Consistent marginals for a spin-½ Heisenberg branched chain with five sites and two pendant spins per cell

Each cell n ∈ ℤ has spins aₙ, bₙ, cₙ, dₙ and fₙ of length ½ (ħ = 1), and

H = Σₙ [aₙ·bₙ + bₙ·cₙ + bₙ·fₙ + fₙ·bₙ₊₁ + cₙ·dₙ].

Bound the ground-state energy per cell, e, by requiring a cluster's density matrix to look translation invariant.

Gaps and percentages come from the printed, rounded numbers.

On the consecutive sites f₁, a₂, b₂, c₂, d₂, f₂, a₃ (written f₁…a₃), sharing each term equally among its copies gives

K = a₂·b₂ + b₂·c₂ + b₂·f₂ + f₁·b₂ + c₂·d₂,

whose translates add up to H. The sectors of K begin at −2.0970 for total spin ½ (14 multiplets), −2.0970 for 3/2 (14), −1.293 for 5/2 (6) and 1.25 for 7/2 (1). The lowest is a root of 64λ³ + 144λ² − 20λ − 85. So e ≥ −2.0970 (bounds are verified and rounded outwards). Averaged over translations, the true state has the same reduced density matrix (marginal) on f₁a₂ and f₂a₃, and minimizing ⟨K⟩ under that condition raises the bound to −2.0797. To see what matters, each row below requires one more operator to have the same mean on all its copies in the cluster. Each was picked for its gain and simplicity, from up to 13 tried at that step.

operator | copies' means in the previous optimal density matrix | e ≥ | part of the full gain so far
fₙ·aₙ₊₁ | 0.25, −0.10 | −2.0797 | 100%

The multipliers of these conditions add terms that cancel between translates. Rounded, they give the certificate

K′ = a₂·b₂ + b₂·c₂ + b₂·f₂ + f₁·b₂ + c₂·d₂ + 0.55 f₁·a₂ − 0.55 f₂·a₃.

The sectors of K′ begin at −2.078 for total spin ½, −2.0797 for 3/2, −1.283 for 5/2 and 1.25 for 7/2. So e ≥ −2.0797.

Matrix-product states of bond dimension χ give e ≤ −1.917 (χ = 2), −2.042 (χ = 4), −2.0487 (χ = 8) and −2.0488 (χ = 16 to 32). The best product state found has −1.2500, so the correlation energy is about 0.7988. The table's three lower bounds impose no condition, equal means for the terms of H, and equal marginals. The gap from the third to −2.0488 is given relative to the correlation energy.

best cluster tried of each length | states | no condition | terms of H | marginals | gap | time
f₁…f₂ | 64 | −2.0970 | −2.0970 | −2.0970 | 6.0% | 0.02 s
f₁…a₃ | 128 | −2.0970 | −2.0970 | −2.0797 | 3.9% | 0.03 s
f₁…b₃ | 256 | −2.189 | −2.096 | −2.079 | 3.8% | 0.06 s
d₁…b₃ | 512 | −2.189 | −2.096 | −2.076 | 3.4% | 0.1 s
d₁…c₃ | 1024 | −2.236 | −2.095 | −2.075 | 3.3% | 0.2 s
f₁…f₃ | 2048 | −2.076 | −2.069 | −2.0581 | 1.2% | 0.7 s
f₁…a₄ | 4096 | −2.076 | −2.069 | −2.0544 | 0.70% | 4 s

Hence −2.0544 ≤ e ≤ −2.0488. The lower bound comes from the marginals on f₁…a₄, by a separate certificate that is not printed. On f₁…a₄, operators outside H close 72% of the gap left at −2.069.

uncertified mean | optimum on 7 spins | on 12 | trial state
aₙ·bₙ | −0.402 | −0.446 | −0.454
bₙ·cₙ | −0.207 | −0.210 | −0.210
bₙ·fₙ | −0.375 | −0.355 | −0.347
fₙ·bₙ₊₁ | −0.402 | −0.351 | −0.347
cₙ·dₙ | −0.692 | −0.691 | −0.692
fₙ·aₙ₊₁ | 0.225 | 0.227 | 0.227